Ground state of 4 logarithmic charges on the interval (−1, 1) beside 3 fixed charges

4 classical unit charges move on the interval (−1, 1), with the pair energy −ln|x − x′|. Each also has the energy U(x) = −(1/2) ln|x + 1| − 3 ln|x| − 3 ln|x − 1|, from a charge 1/2 fixed at −1, a charge 3 fixed at 0 and a charge 3 fixed at 1. Find the lowest energy E₀, and how many charges lie on each side of 0.

Bounds, including the cost of any other n, are rounded outwards (lower ones down, upper ones up). Gaps come from the printed bounds.

With the order fixed, and the number n of charges left of 0, every term is convex, so the energy lies above its tangent plane and a stationary point is that sector's minimum. Following Stieltjes, let y = Π(x − x_i). The force on x_i from the other mobile charges is y″/(2y′), and must equal U′ = −(1/2)/(x + 1) − 3/x − 3/(x − 1). So (x³ − x)y″ + (13x² + 5x − 6)y′ vanishes at all 4 zeros of y, and is a multiple of y. The leading power fixes the factor as 64x + λ, with λ still free.

Moving 64xy to the left leaves a tridiagonal eigenvalue problem for λ:
1 ↦ −64x
x ↦ −51x² + 5x − 6
x² ↦ −36x³ + 10x² − 14x
x³ ↦ −19x⁴ + 15x³ − 24x²
x⁴ ↦ 20x⁴ − 36x³
The leading minors of λ minus this matrix, by the three-term recursion, are
λ
λ² − 5λ − 384
λ³ − 15λ² − 1048λ + 3840
λ⁴ − 30λ³ − 1687λ² + 23880λ + 274176
λ⁵ − 50λ⁴ − 1771λ³ + 67880λ² + 513408λ − 8110080

The last has 5 real roots. Each gives a y with a different n, as isolating its zeros in interval arithmetic shows, so every sector is covered. Σx and E use the unrounded zeros.
λ | Σx | zeros | n | E, at least
−35.932 | −2.944 | −0.974, −0.863, −0.677, −0.43 | 4 | 9.2955
−13.756 | −1.777 | −0.967, −0.827, −0.583, 0.6 | 3 | 7.501241
8.623 | −0.599 | −0.955, −0.759, 0.425, 0.691 | 2 | 9.5345
32.477 | 0.657 | −0.927, 0.306, 0.532, 0.746 | 1 | 15.5007
58.588 | 2.031 | 0.226, 0.413, 0.605, 0.787 | 0 | 25.8943
Each sector attains its E, so 7.501241 ≤ E₀ ≤ 7.501242, with n = 3. Any other n costs at least 1.7 more. For n = 3, y ≈ x⁴ + 1.777x³ + 0.4192x² − 0.6408x − 0.2795.

Cluster bounds, for comparison. Averaging over all subsets of m charges, E is 12/(m(m − 1)) times the mean energy of a subset in the weaker field tU, with t = (m − 1)/3. The same equation gives a subset's minimum. The last column is the gap per pair, relative to the unit coupling.
m | t | best positions | minimum | factor | lower bound | gap
2 | 1/3 | −0.926, 0.592 | 0.78123 | 6 | 4.687 | 47%
3 | 2/3 | −0.956, −0.691, 0.598 | 3.19745 | 2 | 6.394 | 18%